The Neumann gap of a polyomino of 15 squares

· · · · · A ·
· · B C D E F
· · G H · · ·
I J K · · · ·
L M N · · · ·
· O · · · · ·

With ∂ψ/∂n = 0 on the boundary of these 15 unit squares, the continuum −∇² has λ₁ = 0. Bound λ₂. Where does the comparison with a graph lose?

Bounds are rounded outwards (lower ones down, upper ones up). Widths come from the printed bounds.

Let m be the mean of ψ on a square. Over adjacent pairs, Σ(m − m′)² ≤ ∫|∇ψ|², and the variance within the squares is at most ∫|∇ψ|²/π². Adding the variances between and within them gives 1/λ₂ ≤ 1/a + 1/π², where a is the gap of the squares' graph Laplacian.

Dropping CH, LM and MN leaves a tree. Join every pair of squares by its path. By Cauchy–Schwarz, 15/a is at most the largest total length of the paths through one link.

link | smaller side | sizes | each side's summed distances to it | total length
BG | ABCDEF | 6, 9 | 14, 20 | 6×9 + 9×14 + 6×20 = 300
GK | IJKLMNO | 7, 8 | 12, 21 | 7×8 + 8×12 + 7×21 = 299
BC | ACDEF | 5, 10 | 9, 29 | 5×10 + 10×9 + 5×29 = 285
JK | IJLMO | 5, 10 | 6, 30 | 5×10 + 10×6 + 5×30 = 260
CD | ADEF | 4, 11 | 5, 39 | 4×11 + 11×5 + 4×39 = 255
DE | AEF | 3, 12 | 2, 50 | 3×12 + 12×2 + 3×50 = 210
IJ | IL | 2, 13 | 1, 43 | 2×13 + 13×1 + 2×43 = 125
JM | MO | 2, 13 | 1, 43 | 2×13 + 13×1 + 2×43 = 125
AE | A | 1, 14 | 0, 63 | 14 + 63 = 77
EF | F | 1, 14 | 0, 63 | 14 + 63 = 77
IL | L | 1, 14 | 0, 56 | 14 + 56 = 70
MO | O | 1, 14 | 0, 56 | 14 + 56 = 70
KN | N | 1, 14 | 0, 40 | 14 + 40 = 54
GH | H | 1, 14 | 0, 39 | 14 + 39 = 53

So a ≥ 1/20 and λ₂ ≥ 0.0497. The full Laplacian has the diagonal (1, 2, 3, 2, 3, 1, 3, 2, 2, 3, 3, 2, 4, 2, 1). With 0.0884 taken off it, the pivots are 0.912, 1.91, 2.39, 1.49, 1.14, 0.038, 1.79, −2.83, 1.91, 2.39, 2.44, 1.25, 2.16, 0.759, 0.00069. Only H's is negative, so a > 0.0884 and λ₂ ≥ 0.0876. From above, try a bilinear ψ with these corner values:

  ·   ·   ·   ·   ·  22  22   ·
  ·   ·   3   5  11  19  22  24
  ·   ·   1   3   8  18  23  24
−15 −14  −7  −2   3   ·   ·   ·
−15 −14 −12 −11   ·   ·   ·   ·
−15 −15 −14 −13   ·   ·   ·   ·
  · −15 −16   ·   ·   ·   ·   ·

Summed from A to O, ∫|∇ψ|² = (36 + 48 + 220 + 514 + 100 + 16 + 336 + 300 + 6 + 184 + 364 + 4 + 28 + 30 + 10)/6 = 366, ∫ψ² = (16272 + 348 + 1750 + 7312 + 15178 + 19468 + 222 + 474 + 7572 + 5056 + 2482 + 7834 + 6820 + 5640 + 8104)/36 = 8711/3 and ∫ψ = 1/4. Without its mean, ψ gives λ₂ ≤ 0.127. On triangles of diameter h, Crouzeix–Raviart elements with Liu's correction, and conforming linear ones, give these lower and upper bounds:

h | edges | lower | upper | width/upper | time
1 | 103 | 0.098 | 0.127 | 23% | 7 ms
1/2 | 386 | 0.105 | 0.117 | 10% | 10 ms
1/4 | 1492 | 0.1082 | 0.1125 | 3.8% | 30 ms
1/8 | 5864 | 0.1094 | 0.1111 | 1.5% | 0.2 s (also bounding λ₃ to λ₆)

Test each step on an accurate normalized trial state, of energy 0.1102 (uncertified). Its Σ(m − m′)² is 0.0889, which is 81% of that energy. Its means carry 99.2% of the norm, and their Rayleigh quotient on the graph is 0.0896, against a ≈ 0.0885. The largest jumps in m are 0.14 at CD, 0.13 at GK, 0.12 at DE and 0.077 at BG.